A particle in a floor plan of eight rectangles

· A B C
· D E ·
F G H ·

The columns are 4, 2, 4 and 4 wide, and the rows, from the top, 3, 2 and 4 high. Bound the lowest eigenvalue λ of the continuum −∇² in the lettered region, with ψ = 0 on its walls. How is the kinetic energy shared between the directions?

Bounds, including the ranges in percent, are rounded outwards (lower ones down, upper ones up). Gaps and those ranges come from the printed bounds.

Enlarging the region lowers λ, so the enclosing 14×9 box gives λ ≥ π²(1/196 + 1/81) ≥ 0.1722. Rounding it into a disc of the same area 82 also lowers it (Faber–Krahn), so λ ≥ 2.4048²π/82 ≥ 0.2215. Along a wall-to-wall chord of length ℓ, the kinetic energy is at least π²/ℓ² per unit probability. Summed over the axis-parallel chords through a point, 1/ℓ² is 1/100 + 1/81 = 181/8100 in A, B, G and H; 1/81 + 1/36 = 13/324 in D and E; 1/100 + 1/16 = 29/400 in F; 1/100 + 1/9 = 109/900 in C. So λ ≥ 181π²/8100 ≥ 0.2205.

The inscribed 6×9 rectangle ABDEGH gives λ ≤ 13π²/324 ≤ 0.3961. A better trial state mixes the normalized ground states of three rectangles, each extended by zero: u₁ on ABDEGH (6×9, level 0.3961), u₂ on FGH (10×4, level 0.7156) and u₃ on ABC (10×3, level 1.196). Where they overlap, (∫uᵢuⱼ, ∫∇uᵢ·∇uⱼ) is (0.381, 0.0842) for u₁u₂; (0.262, 0.0579) for u₁u₃. These are rounded to the safe side, and ψ = 10u₁ + 2u₂ + u₃ has ∫ψ² ≥ 125.48 and ∫|∇ψ|² ≤ 48.1944, so λ ≤ 0.3841.

Hersch's method gives each shared edge its own number p, and adds p∫ψ² over that edge to the energy on one side and −p∫ψ² on the other, which changes nothing in total. Each rectangle then separates into intervals with these Robin coefficients at their ends (∞ at walls), and λ is at least the lowest rectangle's level. The table gives each interval's two coefficients and its ground state, with rounded constants and coordinates measured within the rectangle, and adds up the exact levels, each rounded down.

rectangle | x ends: ground state | y ends: ground state | level ≥
A | (∞, −0.29): sin(0.538x) | (−0.27, ∞): sin(0.247(3−y)) | 0.289 + 0.060 = 0.349
B | (0.29, 0.87): sin(0.428(4−x) + 0.46) | (−0.15, ∞): sin(0.405(3−y)) | 0.182 + 0.164 = 0.346
C | (−0.87, ∞): sinh(0.868(4−x)) | (∞, ∞): sin(πy/3) | −0.754 + 1.096 = 0.342
D | (∞, −0.24): sin(0.593x) | (−0.18, 0.27): sinh(0.0583(2−y) + 0.22) | 0.351 − 0.004 = 0.347
E | (0.24, ∞): sin(0.504(4−x)) | (0.04, 0.15): cos(0.299y − 0.13) | 0.253 + 0.089 = 0.342
F | (∞, −0.54): sinh(0.524x) | (∞, ∞): sin(πy/4) | −0.275 + 0.616 = 0.341
G | (0.54, −0.12): sin(0.336x + 0.56) | (∞, 0.18): sin(0.482y) | 0.112 + 0.232 = 0.344
H | (0.12, ∞): sin(0.457(4−x)) | (∞, −0.04): sin(0.365y) | 0.208 + 0.133 = 0.341

Hence λ ≥ 0.341, set by F and H. Subdividing tightens this. Each row below uses the optimal p on its grid for the lower bound, and Rayleigh–Ritz with piecewise biquadratic functions for the upper one. Graded parts grow as 1:3:5:… from both ends.

parts per side | numbers p | functions | lower | upper | gap/upper | time
1 | 9 | 19 | 0.344 | 0.368 | 6.5% | 8 ms
2 equal | 50 | 101 | 0.351 | 0.363 | 3.3% | 9 ms
4 equal | 228 | 457 | 0.3562 | 0.3615 | 1.5% | 20 ms
8 equal | 968 | 1937 | 0.3587 | 0.3611 | 0.66% | 80 ms
8 graded | 968 | 1937 | 0.3597 | 0.3609 | 0.33% | 0.2 s
16 graded | 3984 | 7969 | 0.36051 | 0.36084 | 0.091% | 0.4 s

The certificate's 0.341 closes 86% of the gap between Faber–Krahn's 0.2215 and the upper bound 0.36084.

Let T be the ground state's kinetic energy along the x axis. Multiplying that term by t is the same as dividing lengths along the axis by √t, and the new level is at most 0.36084 + (t − 1)T.

t | lower | upper | hence
0.25 | 0.18632 | 0.18643 | T ≤ 0.233
0.64 | 0.27989 | 0.28021 | T ≤ 0.225
0.81 | 0.31854 | 0.31897 | T ≤ 0.223
1.21 | 0.40469 | 0.40540 | T ≥ 0.208
1.44 | 0.45126 | 0.45213 | T ≥ 0.205
4 | 0.8515 | 0.8533 | T ≥ 0.163

With 0.36051 ≤ λ ≤ 0.36084, T is 57% to 62% of λ along x (the best trial state has 60.0%).